12 + 4 + 2 unequal charges on the sphere S² with the inverse-cube repulsion 1/r³

18 classical particles lie on the unit sphere in ℝ³: 12 of kind A with charge q = 1, 4 of kind B with charge q = 3 and 2 of kind C with charge q = 10. A pair at chord distance r has the energy qq′ times 1/r³. Enclose the lowest total energy E₀.

Bounds are rounded outwards (lower ones down, upper ones up). Unless stated otherwise, gaps come from the printed bounds.

With t = x·y = 1 − r²/2, two unit charges have f(t) = 1/(2 − 2t)^(3/2). The zonal polynomials of S² are P₁ = t, P₂ = (3t² − 1)/2, P₃ = (5t³ − 3t)/2, P₄ = (35t⁴ − 30t² + 3)/8, … By the addition theorem, Σ_ij z_i z_j P_k(t_ij) ≥ 0 for any weights z.

First take z = q. Then any h = Σ c_k P_k ≤ f with c₁, c₂, … ≥ 0 gives E₀ ≥ [1936c₀ − 248h(1)]/2, as Σq = 44 and Σq² = 248. That is the Delsarte–Yudin problem for M = 242/31 ≈ 7.806 equal particles. If their low multipoles vanished, a particle's partners would have Σ t^j = M⟨t^j⟩ − 1, with the uniform average ⟨t^j⟩, that is −1, 1.6022, −1, 0.5613, … The best h of degree m touches f at the nodes t of their Gauss or Radau rule, with weights w, and proves 124 Σ w f. The table uses the unrounded t and w.
m | t (w) | f(t) | lower bound
1 | −0.147 (6.81) | 0.2878 | 242
2 | −1 (1.55), 0.104 (5.26) | 0.1250, 0.4167 | 295
3 | −0.739 (2.58), 0.214 (4.23) | 0.1541, 0.5073 | 315

A single h touches f at the same t for all pairs, whatever their charges. Instead give pairs of the kinds a and b their own h_ab = c_ab + Σ G_k[a, b] P_k ≤ f. If the matrices G_k are positive semidefinite, each multipole term T_k = ½ Σ_ij q_i q_j G_k[a_i, a_j] P_k(t_ij) is nonnegative, and E is a constant plus Σ_pairs qq′(f − h_ab) + Σ T_k. A certificate of degree 3, checked in interval arithmetic, is
h_AA = 0.7273 + 1.607 P₁ + 1.455 P₂ + 0.98 P₃
h_AB = 0.7215 + 1.34 P₁ + 1.09 P₂ + 0.589 P₃
h_AC = 0.6171 + 0.901 P₁ + 0.564 P₂ + 0.206 P₃
h_BB = 0.6812 + 1.119 P₁ + 0.818 P₂ + 0.356 P₃
h_BC = 0.5617 + 0.751 P₁ + 0.423 P₂ + 0.124 P₃
h_CC = 0.4533 + 0.506 P₁ + 0.219 P₂ + 0.044 P₃
The G_k pass an exact positivity test, with determinants 2.1×10⁻⁶, 4.5×10⁻⁷, 1.3×10⁻⁶. The constant is qq′c_ab for each pair, less ½q² Σ_k G_k[a, a] for each particle:
E₀ ≥ 66 × 0.7273 + 144 × 0.7215 + 240 × 0.6171 + 54 × 0.6812 + 240 × 0.5617 + 100 × 0.4533 − 6 × 4.042 − 18 × 2.293 − 100 × 0.769 = 374.4986.

Semidefinite programs give the best certificates. The middle columns are the dual optimum's nearest shell with at least 0.05 partners, as t (partners), and are uncertified.
degree | A around A | A around B | A around C | B around B | B around C | C around C | lower bound | seconds
1 | 0.058 (11) | 0.011 (12) | −0.142 (12) | −0.04 (3) | −0.199 (4) | −0.384 (1) | 251 | 0.1
2 | 0.388 (8.08) | 0.322 (7.62) | 0.118 (11.13) | 0.248 (2.41) | 0.021 (3.69) | −1 (0.96) | 320 | 0.1
3 | 0.608 (6.19) | 0.523 (4.8) | 0.268 (8.35) | 0.423 (2.47) | 0.122 (2.52) | −0.358 (0.35) | 374.9 | 0.2
5 | 0.734 (3.45) | 0.624 (3.28) | 0.388 (7.98) | 0.487 (2.42) | 0.168 (1.55) | −0.712 (1) | 412.5 | 0.3
7 | 0.756 (2.08) | 0.645 (4.12) | 0.442 (7.5) | 0.496 (2.03) | 0.186 (0.36) | −0.539 (1) | 420.87 | 0.5
12 | 0.751 (2.13) | 0.65 (3.92) | 0.448 (7.48) | 0.508 (2.06) | 0.188 (0.17) | −0.539 (1) | 421.45 | 0.96
20 | 0.751 (2.12) | 0.65 (3.93) | 0.448 (7.48) | 0.508 (2.05) | 0.188 (0.17) | −0.54 (1) | 421.46 | 1.7

The best of 800 numerical descents (point group C1) has its nearest pairs in these ranges (up to four in a row).
pairs | t (partners) | energy of all such pairs
A around A | 0.79 to 0.74 (2), 0.61 (0.17), 0.48 (0.17), 0.29 to 0.15 (1.83) | 54.526
A around B | 0.69 to 0.58 (4), 0.16 to 0.14 (1), 0.07 to −0.01 (1.25), −0.25 to −0.28 (1.5) | 107.652
A around C | 0.51 to 0.37 (6.5), 0.19 (0.5), −0.11 to −0.21 (2), −0.64 to −0.71 (1.5) | 139.495
B around B | 0.54 to 0.51 (1.5), −0.02 (0.5), −0.1 (0.5), −0.86 (0.5) | 36.625
B around C | 0.22 (0.5), 0.09 (0.5), −0.12 (0.5), −0.27 to −0.32 (1.5) | 68.672
C around C | −0.59 (1) | 17.697
So 421.46 ≤ E₀ ≤ 424.67. Relative to the upper bound, the gap is 26% with a single h of degree 3, and with matrices 41% at degree 1, 25% at 2, 12% at 3, 2.9% at 5, 0.89% at 7, 0.76% at 12 and 0.76% at 20.

From unrounded values, the last gap comes from T₆ (15%), f − h on AC pairs (14%), f − h on AB pairs (12%), f − h on AA pairs (10%) and other terms, each no larger (49% in all). In the degree-20 certificate, the top eigenvectors of G₁, G₂, …, times the charges, weight a C 4.51, 3.01, 1.59, 0.36, −0.62, −1.29, −1.33, −0.16 times as much as an A, against the charge ratio 10.